Two bosons on a ring with a barrier

Two bosons (ħ = m = 1) move in the continuum on a ring of circumference 6, with −3 ≤ x ≤ 3, in the potential v(x) = 0.5χ[−0.25, 0.25], where χ is 1 on its interval and 0 elsewhere. They have the softened dipolar repulsion w(r) = 2/(r² + 1)^(3/2) along the chord r = (6/π)|sin(πΔx/6)|. E is the lowest level without flux. What does a flux Φ of half a quantum do?

Bounds, including those on w and one-particle levels, are rounded outwards (lower ones down, upper ones up). Gaps come from the printed numbers.

The lowest one-particle levels are:
Φ | orbital | free wavenumber | energy to first order in v | certified at least
0 | 1 | 0 | 0 + 0.042 | 0.034
0 | 2, 3 | ±(1/3)π | 0.548 + 0.042 ± 0.040 | 0.550, 0.628
½ | 1, 2 | ±(1/6)π | 0.137 + 0.042 ± 0.041 | 0.137, 0.211
Dropping w gives E ≥ 2 × 0.034 = 0.068, and w ≥ w(6/π) ≥ 0.199 raises that to 0.267.

A preliminary trial state gives E ≤ 0.59. Bazley's inequality w ≥ P[P(w + c)⁻¹P]⁻¹P − c holds for any projection P and shift c > 0. If P keeps the orbital products with energy under the cutoff 0.59 + c, all others stay at or above 0.59, and a finite matrix gives the bound. For the orbitals (1,1) alone, ⟨w⟩ ≈ 0.714 would become 1/0.9906 − 0.5 ≈ 0.509 at c = 0.5. The cutoff 1.09 keeps (1,1), (1,2) and (1,3), where 1/(w + 0.5) ≈ [[0.991, 0, −0.063], [0, 0.738, 0], [−0.063, 0, 0.765]]. From unrounded entries and orbital energies, H becomes [[0.583, 0, 0.083], [0, 1.439, 0], [0.083, 0, 1.476]], which gives 0.575. The final trial state's main configurations in the first eight orbitals have these uncertified weights.
orbitals | energy | in that matrix's lowest state | in the final trial state
(1,1) | 2 × 0.034 = 0.068 | 0.9916 | 0.8814
(2,2) | 2 × 0.550 = 1.100 | left out | 0.0665
(3,3) | 2 × 0.628 = 1.256 | left out | 0.0432
(1,3) | 0.034 + 0.628 = 0.662 | 0.0084 | 0.0086
all others | – | under 0.0005 | 0.0003

Rayleigh–Ritz gives upper bounds, and gaps are relative to w's effect, 0.521.
c | cutoff | states | lower | upper | gap | time
0.5 | 1.09 | 3 | 0.57 | 0.78 | 40% | 20 ms
3 | 3.59 | 12 | 0.5885 | 0.5902 | 0.33% | 20 ms
10 | 10.59 | 34 | 0.588945 | 0.588956 | 0.0021% | 20 ms
So 0.588945 ≤ E ≤ 0.588956. The trial state has ⟨w⟩ ≈ 0.394 and largest natural occupations 1.777, 0.133, 0.090, under 0.001.

The same method encloses the other state.
state | bound without w | main orbitals and weight | lower | upper | minus E
lowest level at Φ = ½ | 0.274 | (1,1), 55% | 0.8270064 | 0.8270157 | [0.2380504, 0.2380707]
The flux raises the ground state by between 0.2380504 and 0.2380707.

Other repulsions give:
w | ground state at Φ = 0 | at Φ = ½ | shift
0.2/(r² + 1)^(3/2) | [0.13709, 0.13710] | [0.35874, 0.35875] | [0.22164, 0.22166]
0.5/(r² + 1)^(3/2) | [0.23122, 0.23124] | [0.46600, 0.46601] | [0.23476, 0.23479]
1/(r² + 1)^(3/2) | [0.36779, 0.36781] | [0.60872, 0.60873] | [0.24091, 0.24094]
3/(r² + 1)^(3/2) | [0.77106, 0.77108] | [1.00515, 1.00516] | [0.23407, 0.23410]